A rotor, row by row in Fourier space

(a) A particle on a ring has H = p² + V on 2π-periodic functions, with p = −i d/dθ and V = −6 cos θ − (1/2) cos 2θ. Enclose its lowest energy E₀.
(b) As in (a), with H = (p − 1/4)² + V.
(c) As in (a), with H = (p − 1/3)² + V.

Bounds are rounded outwards (lower ones down, upper ones up). Gaps and percentages come from the rounded numbers as printed.

(a) On e^(inθ), H has the diagonal dₙ = n², with −3 at distance 1 and −1/4 at distance 2. For weights wₙ > 0, 2|ab| ≤ ta² + b²/t with t = wₘ/wₙ on each link shows that H ≥ E if (dₙ − E)wₙ ≥ Σ|Hₙₘ|wₘ, summed over m ≠ n, in every row. Start from w = 1 and raise the weights to the least integers that work.

For E = −5 the weights are 2, 4, 5, 4, 2 at n = −2, …, 2, and by symmetry half the rows suffice:
  n = 0: 5·5 = 25 ≥ 3(4 + 4) + (1/4)(2 + 2) = 25
  n = 1: 6·4 = 24 ≥ 3(5 + 2) + (1/4)(4 + 1) = 89/4
  n = 2: 9·2 = 18 ≥ 3(4 + 1) + (1/4)(5 + 1) = 33/2
Further out w = 1, the left side is at least 14 and the right at most 41/4. So E₀ ≥ −5.

For E = −14/3 the weights are 3, 8, 18, 24, 18, 8, 3 at n = −3, …, 3, and by symmetry half the rows suffice:
  n = 0: (14/3)·24 = 112 ≥ 3(18 + 18) + (1/4)(8 + 8) = 112
  n = 1: (17/3)·18 = 102 ≥ 3(24 + 8) + (1/4)(18 + 3) = 405/4
  n = 2: (26/3)·8 = 208/3 ≥ 3(18 + 3) + (1/4)(24 + 1) = 277/4
  n = 3: (41/3)·3 = 41 ≥ 3(8 + 1) + (1/4)(18 + 1) = 127/4
Further out w = 1, the left side is at least 62/3 and the right at most 57/4. So E₀ ≥ −14/3 > −4.667.

The amplitudes 1, 3, 7, 9, 7, 3, 1 from n = −3 give E₀ ≤ [9 + 36 + 49 + 49 + 36 + 9 − 6(3 + 21 + 63 + 63 + 21 + 3) − (1/2)(7 + 27 + 49 + 27 + 7)]/(1 + 9 + 49 + 81 + 49 + 9 + 1) = −1829/398 < −4.595.

So −4.667 ≤ E₀ ≤ −4.595, a gap of 3.8% of the zero-point energy (1.89). Numerically (uncertified) E₀ ≈ −4.6110. On the same scale the lower bounds −5.000 and −4.667 miss it by 21% and 3.0%, and the upper by 0.85%.

(b) On e^(inθ), H has the diagonal dₙ = (n − 1/4)², with −3 at distance 1 and −1/4 at distance 2.

For E = −5 the weights are 3, 6, 9, 8, 5, 2 at n = −2, …, 3:
  n = −2: (161/16)·3 = 483/16 ≥ 3(1 + 6) + (1/4)(1 + 9) = 47/2
  n = −1: (105/16)·6 = 315/8 ≥ 3(3 + 9) + (1/4)(1 + 8) = 153/4
  n = 0: (81/16)·9 = 729/16 ≥ 3(6 + 8) + (1/4)(3 + 5) = 44
  n = 1: (89/16)·8 = 89/2 ≥ 3(9 + 5) + (1/4)(6 + 2) = 44
  n = 2: (129/16)·5 = 645/16 ≥ 3(8 + 2) + (1/4)(9 + 1) = 65/2
  n = 3: (201/16)·2 = 201/8 ≥ 3(5 + 1) + (1/4)(8 + 1) = 81/4
Further out w = 1, the left side is at least 249/16 and the right at most 55/4. So E₀ ≥ −5.

For E = −14/3 the weights are 2, 7, 18, 28, 24, 12, 4 at n = −3, …, 3:
  n = −3: (731/48)·2 = 731/24 ≥ 3(1 + 7) + (1/4)(1 + 18) = 115/4
  n = −2: (467/48)·7 = 3269/48 ≥ 3(2 + 18) + (1/4)(1 + 28) = 269/4
  n = −1: (299/48)·18 = 897/8 ≥ 3(7 + 28) + (1/4)(2 + 24) = 223/2
  n = 0: (227/48)·28 = 1589/12 ≥ 3(18 + 24) + (1/4)(7 + 12) = 523/4
  n = 1: (251/48)·24 = 251/2 ≥ 3(28 + 12) + (1/4)(18 + 4) = 251/2
  n = 2: (371/48)·12 = 371/4 ≥ 3(24 + 4) + (1/4)(28 + 1) = 365/4
  n = 3: (587/48)·4 = 587/12 ≥ 3(12 + 1) + (1/4)(24 + 1) = 181/4
Further out w = 1, the left side is at least 899/48 and the right at most 73/4. So E₀ ≥ −14/3 > −4.667.

The amplitudes 1, 3, 9, 14, 12, 6, 2 from n = −3 give E₀ ≤ [169/16 + 729/16 + 2025/16 + 49/4 + 81 + 441/4 + 121/4 − 6(3 + 27 + 126 + 168 + 72 + 12) − (1/2)(9 + 42 + 108 + 84 + 24)]/(1 + 9 + 81 + 196 + 144 + 36 + 4) = −11547/2512 < −4.596.

So −4.667 ≤ E₀ ≤ −4.596, a gap of 3.8% of the zero-point energy (1.89). Numerically (uncertified) E₀ ≈ −4.6109. On the same scale the lower bounds −5.000 and −4.667 miss it by 21% and 3.0%, and the upper by 0.79%.

(c) On e^(inθ), H has the diagonal dₙ = (n − 1/3)², with −3 at distance 1 and −1/4 at distance 2.

For E = −5 the weights are 2, 5, 8, 7, 4, 2 at n = −2, …, 3:
  n = −2: (94/9)·2 = 188/9 ≥ 3(1 + 5) + (1/4)(1 + 8) = 81/4
  n = −1: (61/9)·5 = 305/9 ≥ 3(2 + 8) + (1/4)(1 + 7) = 32
  n = 0: (46/9)·8 = 368/9 ≥ 3(5 + 7) + (1/4)(2 + 4) = 75/2
  n = 1: (49/9)·7 = 343/9 ≥ 3(8 + 4) + (1/4)(5 + 2) = 151/4
  n = 2: (70/9)·4 = 280/9 ≥ 3(7 + 2) + (1/4)(8 + 1) = 117/4
  n = 3: (109/9)·2 = 218/9 ≥ 3(4 + 1) + (1/4)(7 + 1) = 17
Further out w = 1, the left side is at least 145/9 and the right at most 21/2. So E₀ ≥ −5.

For E = −14/3 the weights are 2, 7, 19, 30, 27, 14, 5, 2 at n = −3, …, 4:
  n = −3: (142/9)·2 = 284/9 ≥ 3(1 + 7) + (1/4)(1 + 19) = 29
  n = −2: (91/9)·7 = 637/9 ≥ 3(2 + 19) + (1/4)(1 + 30) = 283/4
  n = −1: (58/9)·19 = 1102/9 ≥ 3(7 + 30) + (1/4)(2 + 27) = 473/4
  n = 0: (43/9)·30 = 430/3 ≥ 3(19 + 27) + (1/4)(7 + 14) = 573/4
  n = 1: (46/9)·27 = 138 ≥ 3(30 + 14) + (1/4)(19 + 5) = 138
  n = 2: (67/9)·14 = 938/9 ≥ 3(27 + 5) + (1/4)(30 + 2) = 104
  n = 3: (106/9)·5 = 530/9 ≥ 3(14 + 2) + (1/4)(27 + 1) = 55
  n = 4: (163/9)·2 = 326/9 ≥ 3(5 + 1) + (1/4)(14 + 1) = 87/4
Further out w = 1, the left side is at least 211/9 and the right at most 11. So E₀ ≥ −14/3 > −4.667.

The amplitudes 1, 3, 8, 13, 12, 6, 2 from n = −3 give E₀ ≤ [100/9 + 49 + 1024/9 + 169/9 + 64 + 100 + 256/9 − 6(3 + 24 + 104 + 156 + 72 + 12) − (1/2)(8 + 39 + 96 + 78 + 24)]/(1 + 9 + 64 + 169 + 144 + 36 + 4) = −35341/7686 < −4.598.

So −4.667 ≤ E₀ ≤ −4.598, a gap of 3.7% of the zero-point energy (1.89). Numerically (uncertified) E₀ ≈ −4.6109. On the same scale the lower bounds −5.000 and −4.667 miss it by 21% and 3.0%, and the upper by 0.68%.